The equation of state of the pair-hopping model on a chain with four-rings and four sites per cell

Spin-½ electrons move on an infinite one-dimensional lattice with sites A, B, C and D in each cell. Each cell's bonds, with the far end's cell offset in brackets, are of two types:
  α: A–C, B–D, A–C(1), B–D(1)
  β: C–D, C–D(1)
Coordination numbers are 2 for A and B, and 4 for C and D.

  H = Σ_bonds [−t T_ij − W P_ij],

with T_ij = Σ_σ (c†_iσ c_jσ + h.c.), n_i = n_i↑ + n_i↓ and P_ij = c†_i↑ c†_i↓ c_j↓ c_j↑ + h.c. Here t = 1 and W = 1. Let e(n) be the ground-state energy per site at n electrons per site. What do bounds on it prove about the chemical potential, the charge gap at n = 5/4 and phase separation?

Bounds are rounded outwards (lower ones down, upper ones up), and the lines' intercepts down; a tiny safety margin can shift even round values. Percentages come from the printed numbers.

Lower bounds come from Anderson's argument. In a symmetry-averaged state equivalent terms have equal means, so one cell of H − μ Σ n_i has the same mean as any cluster operator h with the same total coefficient for each type of term. That mean is at least the lowest level of h over all particle numbers. The equivalent sites are A ~ B and C ~ D. The coefficients are optimized on the sites A0 C0 C1 D1, and then on A0 B0 C0 D0 B1 C1 D1 D2, there with T_ij and S_i·S_j allowed on further pairs (S_i the spin at i), in 8 s a point. Sites are named by position, so B1 is site B of cell 1. Upper bounds are from matrix-product states of bond dimension up to 56. The gap between the two is given relative to the energy that the upper bound gains over uncorrelated sites, filled at random. These have energy 0.

At n = 5/4, with sites numbered from 1 as listed, the coefficients on four sites, at μ = 0.89, round to
  h = −4(T_12 + T_13)/2 − 2(T_24 + T_34)/2 − 4(P_12 + P_13)/2 − 2(P_24 + P_34)/2 − 1.78 n_1 − 1.5(n_2 + n_3)/2 − 0.28 n_4.
With 0, 1, 2, … electrons the lowest levels are about 0.00, −4.35, −9.94, −10.51, −12.490, −11.85, −12.482, −9.25, −7.12. The proved minimum gives e ≥ [−12.4899 + 0.89 × 5]/4 ≥ −2.010.

The table's other lower bounds, including all those on 8 sites, come from separate certificates that are not shown. Unless stated otherwise, what follows uses the better lower bound in each row. Each certificate holds at every density, as a line of slope μ below e(n).
n | lower bound, 4 sites | lower bound, 8 sites | upper bound | gap | the better bound's line
1/4 | −0.943 | −0.874 | −0.804 | 8.7% | −0.221 − 2.612n
1/2 | −1.758 | −1.395 | −1.283 | 8.7% | −0.633 − 1.525n
3/4 | −2.010 | −1.720 | −1.572 | 9.4% | −1.17 − 0.734n
1 | −2.203 | −1.811 | −1.675 | 8.1% | −1.811
5/4 | −2.010 | −1.720 | −1.572 | 9.4% | −2.638 + 0.734n
3/2 | −1.758 | −1.395 | −1.283 | 8.7% | −3.683 + 1.525n
7/4 | −0.943 | −0.874 | −0.804 | 8.7% | −5.445 + 2.612n
Exactly, e(0) = 0 and e(2) = 0.

Since e is convex, its slopes on either side of n lie between those of any chords to a lower and a higher density. The best chords give:
  n = 1/4: μ ≥ (−0.874 − 0)/0.25 ≥ −3.50 and μ ≤ (−1.283 + 0.874)/0.25 ≤ −1.63
  n = 1/2: μ ≥ (−1.395 + 0.804)/0.25 ≥ −2.37 and μ ≤ (−1.572 + 1.395)/0.25 ≤ −0.70
  n = 3/4: μ ≥ (−1.720 + 1.283)/0.25 ≥ −1.75 and μ ≤ (−1.675 + 1.720)/0.25 ≤ 0.18
  n = 1: μ ≥ (−1.811 + 1.572)/0.25 ≥ −0.96 and μ ≤ (−1.572 + 1.811)/0.25 ≤ 0.96
  n = 5/4: μ ≥ (−1.720 + 1.675)/0.25 ≥ −0.18 and μ ≤ (−1.283 + 1.720)/0.25 ≤ 1.75
  n = 3/2: μ ≥ (−1.395 + 1.572)/0.25 ≥ 0.70 and μ ≤ (−0.804 + 1.395)/0.25 ≤ 2.37
  n = 7/4: μ ≥ (−0.874 + 1.283)/0.25 ≥ 1.63 and μ ≤ (0 + 0.874)/0.25 ≤ 3.50
The charge gap at n = 5/4, the jump of the slope, is at most 1.75 + 0.18 = 1.93. Chords cannot show that it is positive.

If two densities coexist, e is linear between them. That rules out these pairs, and any that enclose them:
  0 and 1/2: mixed with weights 1/2 and 1/2, they have energy at least −0.698, but e(1/4) ≤ −0.804;
  1/4 and 1: mixed with weights 2/3 and 1/3, they have energy at least −1.187, but e(1/2) ≤ −1.283;
  1/2 and 5/4: mixed with weights 2/3 and 1/3, they have energy at least −1.504, but e(3/4) ≤ −1.572;
  3/4 and 3/2: mixed with weights 1/3 and 2/3, they have energy at least −1.504, but e(5/4) ≤ −1.572;
  1 and 7/4: mixed with weights 1/3 and 2/3, they have energy at least −1.187, but e(3/2) ≤ −1.283;
  3/2 and 2: mixed with weights 1/2 and 1/2, they have energy at least −0.698, but e(7/4) ≤ −0.804.

At a given μ the density minimizes e − μn. A line a + sn and a trial value Φ of e − μn then require a + (s − μ)n ≤ Φ.
  At μ = −1.5 the state with n = 1/2 reaches −0.533, so n ≥ (−0.533 + 0.221)/(−2.612 + 1.5) ≥ 0.28 and n ≤ (−0.533 + 1.170)/(−0.734 + 1.5) ≤ 0.84.
  At μ = −0.5 the state with n = 3/4 reaches −1.197, so n ≥ (−1.197 + 0.633)/(−1.525 + 0.5) ≥ 0.55 and n ≤ (−1.197 + 2.638)/(0.734 + 0.5) ≤ 1.17.
  At μ = 0.5 the state with n = 5/4 reaches −2.197, so n ≥ (−2.197 + 1.170)/(−0.734 − 0.5) ≥ 0.83 and n ≤ (−2.197 + 3.683)/(1.525 − 0.5) ≤ 1.45.
  At μ = 1.5 the state with n = 3/2 reaches −3.533, so n ≥ (−3.533 + 2.638)/(0.734 − 1.5) ≥ 1.16 and n ≤ (−3.533 + 5.445)/(2.612 − 1.5) ≤ 1.72.